Certified bond orders and spin correlations of a C₁₂H₁₂ hydrocarbon with one square in the Hubbard model

The molecule is C₁₂H₁₂, with the SMILES C=CC(C=C)=C1C(=C)C(=C)C1=C. Its 12 carbons, numbered in that order, have one π orbital each, and the 12 bonds are 1–2–3–4–5, 6–7–8, 9–10, 11–12, 3–6, 6–11, 7–9 and 9–11. The Hamiltonian is H = −t Σ hᵢⱼ + U Σ nᵢ↑nᵢ↓, where hᵢⱼ = Σσ (c†ᵢσ cⱼσ + h.c.) hops along a bond. Here t = 1 and U = 2, so energies are in units of t.

Consider the lowest state of this finite lattice model with 12 π electrons and total spin S = Sᶻ = 0, or the equal mixture if there are several. We bound its expectation values of 12 local operators X, such as h₁₂, n₈↑n₈↓ and S₁·S₂. A bond's order is ⟨hᵢⱼ⟩/2.

Bounds are rounded outwards (lower ones down, upper ones up). Ratios and percentages come from the printed numbers.

The Hückel levels are ±2.474, ±1.784, ±1 (twice), ±0.781 and ±0.290, so 12 free electrons close a shell below a gap of 0.580. Atom by atom, the frontier orbitals are (0.37, 0.11, −0.34, 0.11, 0.37, −0.32, 0.12, 0.43, −0.08, −0.27, 0.12, 0.43) at −0.290 and (0.37, −0.11, −0.34, −0.11, 0.37, 0.32, 0.12, −0.43, 0.08, −0.27, 0.12, −0.43) at 0.290. A Lanczos vector of spin 0 over 853,776 determinants shows that the lowest singlet has ⟨H⟩ ≤ −9.7379, against −8.8158 for the best determinant found, a correlation energy of 0.9221. So that singlet's ⟨X⟩ lies between the least and greatest values over all moments that obey its ceiling on ⟨H⟩, make ⟨A†B⟩ a positive semidefinite matrix, and have ⟨A†Z⟩ = 0 for Z = Σnᵢ − 12 and the total Sᶻ and S⁺. They are also invariant under spin rotations, particle–hole conjugation and the four permutations of the atoms that preserve H. A and B run over 1, cᵢσ, nᵢ, nᵢ↑nᵢ↓, cᵢ↑cᵢ↓ and the spins Sᵢ and the families below, together with adjoints, spin-rotated images and i ↔ j.

level | added | moments | ⟨H⟩ ≥ | room under the ceiling | room/correlation energy | seconds for all X
1 | nᵢ↓cᵢ↑ on the 12 atoms | 208 | −10.2374 | 0.4995 | 54% | 3.8
2 | Sᶻᵢcⱼ↑ + S⁻ᵢcⱼ↓ on the 12 bonds; Sᶻᵢcₖ↑ + S⁻ᵢcₖ↓ on the 15 pairs i, k two bonds apart | 678 | −9.8564 | 0.1185 | 13% | 17
3 | c†ⱼ↓cᵢ↑cᵢ↓ on the 12 bonds; nᵢcⱼ↑ on the 12 bonds; c†ᵢσ cⱼσ′ and cᵢσ cⱼσ′ on the 12 bonds | 1524 | −9.8081 | 0.0702 | 7.6% | 100
4 | stationarity conditions, ⟨[H, A†B]⟩ = 0, true of any eigenstate, for A and B of the form cᵢ↑ or nᵢ↓cᵢ↑ | 1524 | −9.8004 | 0.0625 | 6.8% | 110

Each end of each interval on ⟨X⟩ has its own verified certificate.

X | free electrons | level 1 | level 2 | level 3 | level 4 | symmetry-averaged trial state
h₁₂ | 1.767 | [0.88, 1.92] | [1.29, 1.80] | [1.371, 1.762] | [1.492, 1.663] | 1.616
h₂₃ | 0.890 | [0.32, 1.33] | [0.57, 1.13] | [0.631, 1.062] | [0.750, 0.953] | 0.834
h₃₆ | 1.333 | [0.09, 1.75] | [0.79, 1.56] | [0.910, 1.502] | [1.029, 1.381] | 1.274
h₆₇ | 0.786 | [0.22, 1.25] | [0.50, 1.04] | [0.558, 0.970] | [0.662, 0.866] | 0.745
h₇₈ | 1.666 | [0.79, 1.84] | [1.20, 1.71] | [1.276, 1.667] | [1.394, 1.579] | 1.530
h₇₉ | 0.688 | [0.14, 1.17] | [0.41, 0.95] | [0.476, 0.885] | [0.593, 0.757] | 0.661
h₁₂ − h₇₉ | 1.079 | [0.03, 1.53] | [0.52, 1.25] | [0.614, 1.179] | [0.800, 1.028] | 0.955
n₃↑n₃↓ | 0.250 | [0.03, 0.38] | [0.113, 0.255] | [0.128, 0.240] | [0.161, 0.216] | 0.187
n₈↑n₈↓ | 0.250 | [0.02, 0.27] | [0.078, 0.192] | [0.089, 0.181] | [0.118, 0.155] | 0.141
S₁·S₂ | −0.293 | [−0.68, 0.68] | [−0.53, −0.30] | [−0.507, −0.342] | [−0.457, −0.388] | −0.435
S₁·S₃ | 0.000 | [−0.66, 0.66] | [−0.064, 0.126] | [−0.025, 0.108] | [−0.013, 0.089] | 0.043
S₇·S₉ | −0.044 | [−0.63, 0.63] | [−0.176, 0.020] | [−0.153, −0.001] | [−0.129, −0.013] | −0.067

Level 1 proves that bond 1–2 has a higher order than 7–9. Level 2 proves that the interaction lowers ⟨n₈↑n₈↓⟩ and that the interaction lowers ⟨S₁·S₂⟩. Level 3 proves that the interaction lowers ⟨n₃↑n₃↓⟩. No level proves that the spins on atoms 1 and 3 are ferromagnetically correlated, as in the trial state. Subtracting level 4's intervals of h₁₂ and h₇₉ would give [0.735, 1.070], 1.47 times as wide as bounding the difference itself. Stationarity narrows the intervals by 23% for S₁·S₃ up to 60% for h₇₉.

A worse trial state raises the ceiling. At level 3 the interval for h₇₉ then grows like this:

ceiling raised by | room | interval | width/√room
0 | 0.0702 | [0.476, 0.885] | 1.5
0.07 | 0.1402 | [0.386, 0.961] | 1.5
0.2 | 0.2702 | [0.266, 1.056] | 1.5
1 | 1.0702 | [−0.165, 1.314] | 1.4

From the first row to the third, the width goes as the room to the power 0.49, near the ½ expected if the least energy at fixed ⟨X⟩ is quadratic in ⟨X⟩.